A one-dimensional cluster A₃B₂ with contact forces

The real line holds three bosons A of mass 2 and two bosons B of mass 1. H = Σpᵢ²/2mᵢ + Σgᵢⱼδ(xᵢ − xⱼ) over ten pairs (ħ = 1), where g(AA) = 2, g(AB) = −4 and g(BB) = −1. Is A₃B₂ stable, and where is the bottom E of its spectrum?

Decimal bounds, including those on the margin of stability, are rounded outwards (lower ones down, upper ones up). Percentages come from the printed bounds.

A pair of reduced mass μ has the cusp exp(−κ|x|), with κ = −μg: κ(AA) = −2 × 1 = −2, κ(AB) = 4 × 2/3 = 8/3 and κ(BB) = 1 × 1/2 = 1/2. So AB is bound at −½ × 8/3 × 4 = −16/3 and B₂ is bound at −½ × 1/2 × 1 = −1/4.

Hall–Post: the internal kinetic energy is the sum of the pairs' relative ones with weights (mᵢ + mⱼ)/8, and each weight divides that pair's energy. Dropping the AA repulsion leaves E ≥ −6 × (16/3)/(3/8) − (1/4)/(1/4) = −259/3 ≥ −86.3334.

Barta: E is at least the least Hψ/ψ of any positive ψ. The product ψ of the ten cusps cancels every δ, and decays in each gap at the rate a = Σκ of the pairs spanning it. With vᵢ = −∂ᵢ ln ψ/mᵢ, the six orderings up to reflection have
ordering | a | v | Hψ/ψ = −Σ½mv² | probability
AAABB | 4/3, 20/3, 16, 17/2 | −2/3, −8/3, −14/3, 15/2, 17/2 | −4/9 − 64/9 − 196/9 − 225/8 − 289/8 = −1123/12 | 0.0201
AABAB | 4/3, 20/3, 9/2, 17/2 | −2/3, −8/3, 13/6, −2, 17/2 | −4/9 − 64/9 − 169/72 − 4 − 289/8 = −1801/36 | 0.0716
AABBA | 4/3, 20/3, 9/2, 4/3 | −2/3, −8/3, 13/6, 19/6, 2/3 | −4/9 − 64/9 − 169/72 − 361/72 − 4/9 = −553/36 | 0.4561
ABAAB | 4/3, 9/2, 9/2, 17/2 | −2/3, −19/6, 0, −2, 17/2 | −4/9 − 361/72 − 4 − 289/8 = −547/12 | 0.1060
ABABA | 4/3, 9/2, 9/2, 4/3 | −2/3, −19/6, 0, 19/6, 2/3 | −4/9 − 361/72 − 361/72 − 4/9 = −131/12 | 0.3379
BAAAB | 17/2, 9/2, 9/2, 17/2 | −17/2, 2, 0, −2, 17/2 | −289/8 − 4 − 4 − 289/8 = −321/4 | 0.0083
The least value, in AAABB, proves E ≥ −1123/12 ≥ −93.5834. The probabilities go as 1/Πa, halved for ABABA and BAAAB with no separate mirror image, and averaging with their unrounded values gives E ≤ −21.6570.

The v need not be a gradient. Squaring ∂ᵢ + mᵢvᵢ proves E ≥ −max Σ½mv² whenever the separation speeds of two neighbours, before and after their exchange, add up to at least −2g: −4 for AA, 8 for AB and 2 for BB. The optimum rounds to this, with v reversed and negated in mirror images.
ordering | v | Σ½mv²
AAABB | 0, −1.43, −3.43, 4.37, 5.37 | 37.7767
AABAB | −1.3, −3.3, 0.63, 0.83, 6.95 | 37.6186
AABBA | −1.86, −3.86, 1.17, 2.17, 4.05 | 37.8006
ABAAB | −3.1, −2.55, 1.52, −0.48, 6.69 | 37.7801
ABABA | −3.8, −2.97, 0, 2.97, 3.8 | 37.7009
BAAAB | −5.45, 2, 0, −2, 5.45 | 37.7025
In ABAAB, for instance, AB has 0.55 + 7.45 = 8 with BAAAB, BA has 4.07 + 3.93 = 8 with AABAB, AA has 2 × (−2) = −4 and AB has 7.17 + 0.83 = 8 with ABABA. Hence E ≥ −37.8006.

For an upper bound, let the rate in a gap depend freely on the two groups that it separates: a = 4.6 for A–A₂B₂, 7.1 for B–A₃B, 9.2 for A₂–AB₂, 7.2 for AB–A₂B and 13.4 for B₂–A₃.
ordering | probability | v | Σ½mv² | contacts Σga
AAABB | 0.0933 | −2.3, −2.3, −2.1, 6.3, 7.1 | 60.04 | 9.2 + 18.4 − 53.6 − 7.1 = −33.1
AABAB | 0.1737 | −2.3, −2.3, 2, 0.05, 7.1 | 37.79 | 9.2 − 36.8 − 28.8 − 28.4 = −84.8
AABBA | 0.2680 | −2.3, −2.3, 2, 2.6, 2.3 | 21.25 | 9.2 − 36.8 − 7.2 − 18.4 = −53.2
ABAAB | 0.2219 | −2.3, −2.6, 0, 0.05, 7.1 | 33.88 | −18.4 − 28.8 + 14.4 − 28.4 = −61.2
ABABA | 0.1712 | −2.3, −2.6, 0, 2.6, 2.3 | 17.34 | −18.4 − 28.8 − 28.8 − 18.4 = −94.4
BAAAB | 0.0719 | −7.1, −0.05, 0, 0.05, 7.1 | 50.42 | −28.4 + 14.4 + 14.4 − 28.4 = −28
The unrounded entries give E ≤ −31.8609, and sums of 3, 8 and 24 such functions, with identical particles told apart and then symmetrized, give −32.8987, −33.2908 and −33.4983 (5.5 s).

Against E ≤ −33.4983, relative gaps are 158% for Hall–Post, 179% for Barta and 13% for the unrounded v, whose bound is −37.7328 (9 ms). Dropping the AA repulsion lowers that to −49.224. Uncertified, the optimum's multipliers (and the trial state) give probability 0.177 (0.232) to AABBA, 0.217 (0.226) to ABAAB and 0.206 (0.199) to AABAB, the trial state's three likeliest orderings, while ⟨δ⟩ is 1.10 (1.79) for AA, 3.30 (3.14) for AB and 2.79 (2.68) for BB.

The same bound on the fragments gives thresholds of at least −25.7121 for A + A₂B₂, at least −16.0907 for AB + A₂B, at least −15.1741 for B + A₃B, at least −12.5429 for A₂ + AB₂ and −1/4 for B₂ + A₃. So A₃B₂ is stable, by at least 7.7862, or about 23% of |E|.